Casimir bounds for Mn₁₄ as a 14-site fragment of the simple cubic lattice

Sites 1, 2, 4, 5, 7, 8, 10, 13 are Mn³⁺ (s = 2); sites 3, 6, 9, 11, 12, 14 are Mn⁴⁺ (s = 3/2). H = Σ J Sᵢ·Sⱼ over 22 bonds (model values, cm⁻¹):
J = 40 on 2–3, 3–4, 3–10, 5–6, 6–7, 6–13, 9–10, 9–12, 10–11, 11–14, 12–13, 13–14
J = 30 on 1–3, 3–6, 6–8
J = 10 on 2–5, 4–7, 10–13
J = −10 on 2–9, 4–11, 5–12, 7–14
Bound E₀, the lowest of its 1.6×10⁹ energies, by splitting H into solvable pieces.

Bounds, including those in the coupled state's steps, are rounded outwards (lower ones down, upper ones up). Gaps, the slack and its shares come from the printed numbers.

If H is a sum of pieces, E₀ is at least the sum of their lowest eigenvalues. S(A) sums the spins on the sites A, so S(A)² = Σ s(s+1) + 2Σ Sᵢ·Sⱼ. Two such spins of sizes a and b, coupled to c (written a ⊗ b → c), have S(A)·S(B) = [c(c+1) − a(a+1) − b(b+1)]/2. Images are under the 4 symmetries generated by (2 4)(5 7)(9 11)(12 14) and (1 8)(2 5)(3 6)(4 7)(9 12)(10 13)(11 14).

Minimizing each bond, E₀ ≥ −2×30×(3/2)×(2 + 1) − 10×40×(3/2)×(2 + 1) − 3×10×2×(2 + 1) − 4×10×(3/2)×2 − 30×(3/2)×(3/2 + 1) − 2×40×(3/2)×(3/2 + 1) = −2782.5. That would need S₃·S(1,2,4,6,10) = −4×4.5 − 3.75 = −21.75, below its minimum −15.75.

A star is a site with some of its neighbours. A linear program shares the couplings among stars:
  10 S₃·S(1,2,4,6,10) ≥ −10×(3/2)×(19/2 + 1) = −157.5; likewise S₆·S(3,5,7,8,13)
  20 S₃·S(1,2,4,10) ≥ −20×(3/2)×(8 + 1) = −270; likewise S₆·S(5,7,8,13)
  5 S₃·S(2,4,6,10) ≥ −5×(3/2)×(15/2 + 1) = −63.75; likewise S₆·S(3,5,7,13)
  5 S₁₀·S(3,9,11,13) ≥ −5×2×(13/2 + 1) = −75; likewise S₁₃·S(6,10,12,14)
  5 S₂·S(3,5) ≥ −5×2×(7/2 + 1) = −45; likewise S₄·S(3,7), S₅·S(2,6) and S₇·S(4,6)
  20 S₉·S(10,12) ≥ −20×(3/2)×(7/2 + 1) = −135; likewise S₁₁·S(10,14), S₁₂·S(9,13) and S₁₄·S(11,13)
  15 S₁₀·S(9,11) ≥ −15×2×(3 + 1) = −120; likewise S₁₃·S(12,14)
  −10 S₂·S₉ ≥ −10×2×(3/2) = −30; likewise S₄·S₁₁, S₅·S₁₂ and S₇·S₁₄
Pairs in several pieces get their full J: 20 + 10 = 30 on 1–3; 20 + 10 + 2×5 = 40 on 2–3, 3–10; 2×5 = 10 on 2–5, 10–13; 2×10 + 2×5 = 30 on 3–6; 20 + 15 + 5 = 40 on 9–10; 2×20 = 40 on 9–12 (and pairs equivalent by symmetry). So E₀ ≥ −2×157.5 − 2×270 − 2×63.75 − 2×75 − 4×45 − 4×135 − 2×120 − 4×30 = −2212.5. Bicliques such as S(2,6)·S(3,5) gain nothing.

S(A)², S(B)² and S(A)·S(B) commute, so mixed pieces are solvable too, bonded or not:
  −6.9 S₁·S(2,3,4,10) + 1.55 S(2,3,4,10)² is least at 2 ⊗ 7/2 → 11/2: −6.9×7 + 1.55×15.75 = −23.8875 [2 images]
  36.9 S₃·S(1,2,4,10) + 3.45 S(1,2,4,10)² is least at 3/2 ⊗ 8 → 13/2: 36.9×(−13.5) + 3.45×72 = −249.75 [2 images]
  5 S₁₀·S(9,11,13) ≥ −5×2×(5 + 1) = −60; likewise S₁₃·S(10,12,14)
  −10 S₂·S(9,10) + 7.5 S(9,10)² is least at 2 ⊗ 1/2 → 5/2: −10×1 + 7.5×0.75 = −4.375 [4 images]
  20 S₉·S(10,12) ≥ −20×(3/2)×(7/2 + 1) = −135; likewise S₁₁·S(10,14), S₁₂·S(9,13) and S₁₄·S(11,13)
  −10 S₂·S₄ ≥ −10×2×2 = −40; likewise S₅·S₇
  10 S₂·S₅ ≥ −10×2×(2 + 1) = −60; likewise S₄·S₇
  30 S₃·S₆ ≥ −30×(3/2)×(3/2 + 1) = −112.5
Pairs in several pieces get their full J: 6.9 − 6.9 = 0 on 1–2, 1–10; 36.9 − 6.9 = 30 on 1–3; 36.9 + 3.1 = 40 on 2–3, 3–10; 6.9 + 3.1 − 10 = 0 on 2–4, 2–10; 20 + 15 + 5 = 40 on 9–10; 2×20 = 40 on 9–12; 2×5 = 10 on 10–13 (and pairs equivalent by symmetry). Subtract the squares' s(s+1) terms, 66.9×6 + 33.1×3.75 = 525.525. So E₀ ≥ −2×23.8875 − 2×249.75 − 2×60 − 4×4.375 − 4×135 − 2×40 − 2×60 − 112.5 − 525.525 = −2062.8.

Any state's mean energy bounds E₀ from above. A collinear state with 3, 5, 7, 8, 9, 11, 13 down frustrates 2–9, 4–11, 5–12, 7–14 and gives −10×120 − 4×90 − 67.5 − 3×40 + 4×30 = −1627.5. In a coupled state Sᵢ acts as gᵢS(A) (projection theorem), with g = 1 at first. Joining A to B adds the energy K times the product S(A)·S(B), where K = Σ J gᵢgⱼ over the bonds between them:
  Align S(1,2,4,6) to 15/2: g = 1/5 for s = 3/2 and 4/15 for s = 2.
  Align S(3,8,13) to 11/2: g = 3/11 for s = 3/2 and 4/11 for s = 2.
  Align S(5,7) to 4: g = 1/2.
  Align S(10,12) to 7/2: g = 3/7 for s = 3/2 and 4/7 for s = 2.
  S₉ with S(10,12), 3/2 ⊗ 7/2 → 2: product (6 − 3.75 − 15.75)/2 = −6.75, K = 40×(4/7) + 40×(3/7) = 40, energy −270; g scales by (3.75 − 6.75)/6 = −1/2 and 3/2.
  S(9,10,12) with S₁₄, 2 ⊗ 3/2 → 7/2: product (15.75 − 6 − 3.75)/2 = 3, K = 0, energy 0; g scales by (6 + 3)/15.75 = 4/7 and 3/7.
  S(9,10,12,14) with S₁₁, 7/2 ⊗ 3/2 → 2: product (6 − 15.75 − 3.75)/2 = −6.75, K = 40×(24/49) + 40×(3/7) = 1800/49, energy −12150/49; g scales by (15.75 − 6.75)/6 = 3/2 and −1/2.
  S(3,8,13) with S(9,10,11,12,14), 11/2 ⊗ 2 → 7/2: product (15.75 − 35.75 − 6)/2 = −13, K = 40×(3/11)×(36/49) + 10×(4/11)×(36/49) + 40×(4/11)×(27/49) + 40×(4/11)×(9/14) = 2160/77, energy −28080/77; g scales by (35.75 − 13)/15.75 = 13/9 and −4/9.
  S(1,2,4,6) with S(5,7), 15/2 ⊗ 4 → 7/2: product (15.75 − 63.75 − 20)/2 = −34, K = 2×10×(4/15)×(1/2) + 2×40×(1/5)×(1/2) = 32/3, energy −1088/3; g scales by (63.75 − 34)/15.75 = 17/9 and −8/9.
  S(1,2,4,5,6,7) with S(3,8…14), 7/2 ⊗ 7/2 → 0: product (0 − 15.75 − 15.75)/2 = −15.75, K > 35.744, energy < −562.9.
So E₀ ≤ −270 − 12150/49 − 28080/77 − 1088/3 − 562.9 < −1808.2, with S = 0.

method | certified E₀ | relative gap to −1895.6
22 bonds | ≥ −2782.5 | 47%
+ 106 stars | ≥ −2212.5 | 17%
+ 11 bicliques | ≥ −2212.5 | 17%
19 pieces as above | ≥ −2062.8 | 8.8%
best mixed pieces found on pairs, ≤ 6 connected sites, stars or bicliques (0.4 s) | ≥ −2011.7 | 6.1%
SDP, ⟨O†O⟩ ≥ 0 for O linear in the spins (31 moments, <0.1 s) | ≥ −2584.8 | 36%
SDP, O quadratic (1169 moments, 2 s) | ≥ −1906.5 | 0.58%
collinear | ≤ −1627.5 | 14%
coupled | ≤ −1808.2 | 4.6%
matrix-product state (80 multiplets kept, S = 0, 3 s) | ≤ −1895.6 | 0

Uncertified ⟨Sᵢ·Sⱼ⟩, averaged over images, in the matrix-product state (coupled state in brackets): −3.31 (−3.13) on 1–3, −3.35 (−3.26) on 2–3, −4.86 (−4.53) on 2–5, −1.64 (−1.75) on 2–9, −2.22 (−2.34) on 3–6, −2.76 (−2.87) on 3–10, −3.55 (−3.20) on 9–10, −2.93 (−2.89) on 9–12, −3.90 (−3.47) on 10–13. The last split's slack, −1895.6 + 2062.8 = 167.2, divides among its pieces by how far their means in that state (from unrounded correlations) exceed their minima:
piece | mean | minimum | share with images
−10 S₂·S(9,10) + 7.5 S(9,10)² | 7.3 | −4.375 | 28%
30 S₃·S₆ | −66.5 | −112.5 | 28%
10 S₂·S₅ | −48.6 | −60 | 14%
20 S₉·S(10,12) | −129.6 | −135 | 13%
5 S₁₀·S(9,11,13) | −55.0 | −60 | 6%
−6.9 S₁·S(2,3,4,10) + 1.55 S(2,3,4,10)² | −19.5 | −23.8875 | 5%
36.9 S₃·S(1,2,4,10) + 3.45 S(1,2,4,10)² | −245.4 | −249.75 | 5%
−10 S₂·S₄ | −38.7 | −40 | 2%
Rounding makes the shares total 101%.